Band minimum with Rashba spin–orbit coupling, in a rectangular lattice with plane group p2gg

A spin-½ particle in the infinite plane has H = p² + 0.3 p₁σy − 0.3 p₂σx + V, where p₁ and p₂ are the components of −i∇ along ∇x and across it (on the side of ∇y), and

V = C₁ + 0.6 C₂
C₁ = cos x cos y
C₂ = sin 2x sin y

The coordinates are the phases bᵢ·r of the cell's reciprocal basis, so ∇² = ∂x² + 0.5∂y², with energies in units of ħ²b₁²/2m. Reciprocal vectors G = (h, j) have integer entries, and |G|² = h² + 0.5j². Bound its least energy E₁ over all Bloch vectors.

Bounds are rounded outwards (lower ones down, upper ones up), and squared distances are rounded up. Percentages come from the printed numbers.

Term by term V ≥ −(1×1 + 0.6×1) = −1.6, and subdividing the cell proves V ≥ v = −1.02. First bound E₀, the least energy of p² + V, whose eigenfunction is positive and so fully symmetric.

function | t = p² | mean square
f₁ = 1 | 0 | 1
f₂ = cos x cos y | 1.5 | 1/4
f₃ = cos 2y | 2 | 1/2
f₄ = sin x sin 2y | 3 | 1/4
f₅ = cos 2x | 4 | 1/2
f₆ = sin 2x sin y | 4.5 | 1/4
f₇ = cos 2x cos 2y | 6 | 1/4
f₈ = sin 3x sin 2y | 11 | 1/4

C₁f₁ = f₂
C₂f₁ = f₆
Vf₁ = f₂ + 0.6 f₆
C₁f₂ = (1/4) f₁ + (1/4) f₃ + (1/4) f₅ + (1/4) f₇
C₂f₂ = (1/4) f₄ + (1/4) f₈
Vf₂ = 0.25 f₁ + 0.25 f₃ + 0.15 f₄ + 0.25 f₅ + 0.25 f₇ + 0.15 f₈

Orthogonal to f₁ and f₂, p² + V ≥ t + v ≥ 2 − 1.02 = 0.98. So E = −0.19 is a lower bound if the Schur complement of p² + V − E on f₁ and f₂ is nonnegative. Each other function lowers that by at most the product of its couplings over t + v − E, which leaves [[a, b], [b, c]], with
a = 0.19 − 0.09/3.67 ≥ 0.1654
c = 0.4225 − 0.03125/1.17 − 0.005625/2.17 − 0.03125/3.17 − 0.015625/5.17 − 0.005625/10.17 ≥ 0.3797
b = 0.25
As a > 0 and ac ≥ b², E₀ ≥ −0.19. From above, f₁ + u f₂ has energy (0.5 u + 0.375 u²)/(1 + 0.25 u²), and u = −0.61 gives E₀ ≤ −0.151. More functions give −0.17785 ≤ E₀ ≤ −0.17784.

Without V the least energy is min [p² − 0.3 |p|] = −0.0225, so E₁ ≥ −1.0425. Multiplying the minimizing spinor plane wave by that eigenfunction gives E₁ ≤ E₀ − 0.0225 ≤ −0.2003. Completing squares, H = (p₁ + 0.15σy)² + (p₂ − 0.15σx)² − 0.045 + V. A gauge field, even a matrix one, can't bring the kinetic energy below that of the spinor's modulus, so this diamagnetic inequality gives E₁ ≥ E₀ − 0.045 ≥ −0.2229. Or give a share s of p² to the spin terms and the rest to V, and add the two parts' least energies. These rows include the best of s = 0.1, 0.2, …, 0.9:

s | spin part ≥ | lattice part ≥ | E₁ ≥
0.1 | −0.2250 | −0.1956 | −0.4206
0.3 | −0.0750 | −0.2431 | −0.3181
0.5 | −0.0450 | −0.3170 | −0.3620

V's symmetries, with the spin turned to match, and time reversal leave 1/4 of the zone, a quadrilateral with corners Γ = (0, 0), Y = (0, 1/2), X = (1/2, 0) and S = (1/2, 1/2). Keep 214 spinor waves, and use H ≥ p² − 0.3 |p| − 1.02 on the rest, with |p| ≥ |G| − max |k|, in a Schur complement at energy 0.4, to get a lower matrix. Cut the domain into cells, and let μ be the lower matrix's least eigenvalue at k, which is at most the lowest band there. For any point c, μ − |k − c|² is concave in k, so its least value at the corners bounds the whole cell. With rounded entries, eight triangles give E₁ ≥ −0.2145:

corners | μ there | c | squared distance to c | least difference
Γ, (0, 1/4), (1/8, 1/8) | −0.1870, −0.2056, −0.2045 | (0.06, 0.19) | 0.0217, 0.0054, 0.0064 | −0.2110
Γ, (1/4, 0), (1/4, 1/4) | −0.1870, −0.1971, −0.1856 | (0.15, 0.08) | 0.0257, 0.0132, 0.0245 | −0.2127
(0, 1/4), Y, (1/4, 1/4) | −0.2056, −0.1725, −0.1856 | (0.08, 0.25) | 0.0064, 0.0377, 0.0289 | −0.2145
(1/8, 1/8), (0, 1/4), (1/8, 1/4) | −0.2045, −0.2056, −0.2017 | (0.06, 0.19) | 0.0064, 0.0054, 0.0061 | −0.2110
(1/8, 1/8), (1/8, 1/4), (1/4, 1/4) | −0.2045, −0.2017, −0.1856 | (0.12, 0.17) | 0.0011, 0.0033, 0.0201 | −0.2057
(1/4, 0), X, (1/4, 1/4) | −0.1971, −0.1240, −0.1856 | (0.25, 0.08) | 0.0032, 0.0657, 0.0145 | −0.2003
(1/4, 1/4), Y, S | −0.1856, −0.1725, −0.0646 | (0.14, 0.36) | 0.0182, 0.0294, 0.1394 | −0.2040
(1/4, 1/4), X, S | −0.1856, −0.1240, −0.0646 | (0.29, 0.21) | 0.0024, 0.0662, 0.0862 | −0.1902

Ritz's value at about (0, 0.215), found by the bisection below, gives E₁ ≤ −0.206120. The slack is the distance to the best upper bound, as a share of E₀ − E₁ ≈ 0.0283. Now bisect the worst cell repeatedly, each half keeping its parent's bound if that is better. Here the corner values and distances aren't rounded.

method | E₁ ≥ | slack | time
diamagnetic | −0.2229 | 59% | –
sharing, s = 0.3 | −0.3181 | 396% | –
two triangles | −0.2316 | 90% | 0.1 s
eight triangles | −0.2129 | 24% | 0.6 s
30 triangles | −0.20654 | 1.5% | 2.4 s
120 triangles | −0.206121 | 0.0035% | 9.7 s

So −0.206121 ≤ E₁ ≤ −0.206120. At Γ the band is at least −0.1870, so the minimum isn't there. The spin terms gain between 1.25 and 1.26 times what they do without V. At other couplings:

spin–orbit terms times | E₀ − E₁ | without V | a near-best k
0.5 | [0.0070, 0.0071] | 0.0056 | (0, 0.11)
1 | [0.0282, 0.0283] | 0.0225 | (0, 0.21)
1.5 | [0.0642, 0.0643] | 0.0506 | (0, 0.33)